Delsarte–Yudin bounds for 67 particles on the sphere S² with the double-Gaussian potential exp(−1.5r²) − 0.5 exp(−4.5r²)

N = 67 classical particles lie on the unit sphere in ℝ³, and r is the chord between two. The energy E sums exp(−1.5r²) − 0.5 exp(−4.5r²) over all 2211 pairs, and E₀ is its minimum. Particles may coincide.

Bounds are rounded outwards (lower ones down, upper ones up). Gaps and the slack on the trial come from the printed bounds, and shares of the slack are rounded so that they add up.

Write exp(−1.5r²) − 0.5 exp(−4.5r²) as f(t), with t = x·y = 1 − r²/2. The zonal polynomials of S² are P₁ = t, P₂ = (3t² − 1)/2, P₃ = (5t³ − 3t)/2, P₄ = (35t⁴ − 30t² + 3)/8, P₅ = (63t⁵ − 70t³ + 15t)/8, … By the addition theorem, each structure factor S_k = 1 + (2/67) Σ_pairs P_k(t) is a sum of squares. For h = Σ c_k P_k,
E = 2244.5 c₀ − 33.5 h(1) + Σ_pairs (f − h) + 33.5 Σ_(k≥1) c_k S_k,
so E₀ ≥ 2244.5 c₀ − 33.5 h(1) if h ≤ f and c₁, c₂, … ≥ 0. Numerically f = 0.138 + 0.261 P₁ + 0.175 P₂ + 0.0479 P₃ − 0.0220 P₄ − 0.0375 P₅ − 0.0295 P₆ + … The negative P₄ term rules out h = f.

Linear programs find h, and interval arithmetic proves h ≤ f. The dual optimum (uncertified) gives a particle w partners at each contact point t, and its first negative S_k shows the least degree worth trying next.
degree | t (w) with w ≥ 0.01 | f(t) | lower bound | next S_k ≤ −0.002 (k ≤ 30) | seconds
1 | −0.015 (66) | 0.048 | 105 | S₂ = −32 | 0.06
2 | −1 (16.5), 0.313 (49.5) | 0.002, 0.126 | 210.7 | S₃ = −35 | 0.05
3 | −0.834 (17.2), 0.111 (39.9), 1 (8.9) | 0.004, 0.069, 0.5 | 244.05 | S₆ = −6.6 | 0.04
6 | −1 (3.7), −0.767 (13.9), 0.113 (39.4), 1 (8.9) | 0.002, 0.005, 0.07, 0.5 | 244.33 | S₇ = −1.0 | 0.04
8 | −0.979 (5.3), −0.756 (11.8), 0.103 (39.8), 1 (9.1) | 0.003, 0.005, 0.068, 0.5 | 244.35 | S₁₁ = −0.28 | 0.06
11 | −0.978 (5.4), −0.754 (11.8), 0.104 (39.8), 1 (9) | 0.003, 0.005, 0.068, 0.5 | 244.35 | – | 0.06

The best of 300 descents puts the particles on 8 sites, to within r = 0.02: 4 sites holding 9, 3 sites holding 8 and 1 site holding 7. Between sites t runs from −0.849 to 0.362. Its S_k start 0.00089, 0.018, 0.051, 9.8, 23, 2.8. Its verified energy gives 244.35 ≤ E₀ ≤ 248.16. Random positions average 306.17, so the correlation energy (the amount that the upper bound saves) is 58.01. Relative to the correlation energy, the gap is 247% at degree 1, 65% at 2, 7.1% at 3, 6.6% at 6, 6.6% at 8 and 6.6% at 11.

A short certificate is exactly
h = 0.116 + 0.213 P₁ + 0.134 P₂ + 0.036 P₃,
with h ≤ f proved on 8 subintervals. It has h(1) = 0.499 against f(1) = 0.5, so E₀ ≥ 243.64. Its slack on the trial is 4.52. From unrounded values, the S_k supply 3.2% of that. The table shares out the rest, assigning the trial's pairs to the nearest local minimum of f − h.
t | P₁, P₂, P₃ | f | h | pairs | share of slack
−0.842 | −0.842, 0.563, −0.229 | 0.0040 | 0.0039 | 681 | 8.1%
0.112 | 0.112, −0.481, −0.164 | 0.0695 | 0.0695 | 1281 | 83.2%
1 | 1, 1, 1 | 0.5000 | 0.4990 | 249 | 5.5%

The same h gives E₀ ≥ 0.058N² − 0.2495N for every N.
N | lower | trial's sites × occupancy | upper
65 | 228.83 | 3×9 + 3×8 + 2×7 | 233.13
66 | 236.18 | 2×10 + 1×9 + 2×8 + 2×7 + 1×6 + 1×1 | 241.89
67 | 243.64 | 4×9 + 3×8 + 1×7 | 248.16
68 | 251.22 | 2×10 + 2×9 + 2×8 + 2×7 | 255.94
69 | 258.92 | 2×10 + 2×9 + 3×8 + 1×7 | 263.79

Must particles come close? If all pairs have r ≥ r₀, h ≤ f is only needed there, and degree 30 gives E ≥ 244.50 for r₀ = 0.02, E ≥ 245.26 for r₀ = 0.05 and E ≥ 249.43 for r₀ = 0.1. The last exceeds the upper bound, so every ground state has a pair with r < 0.1.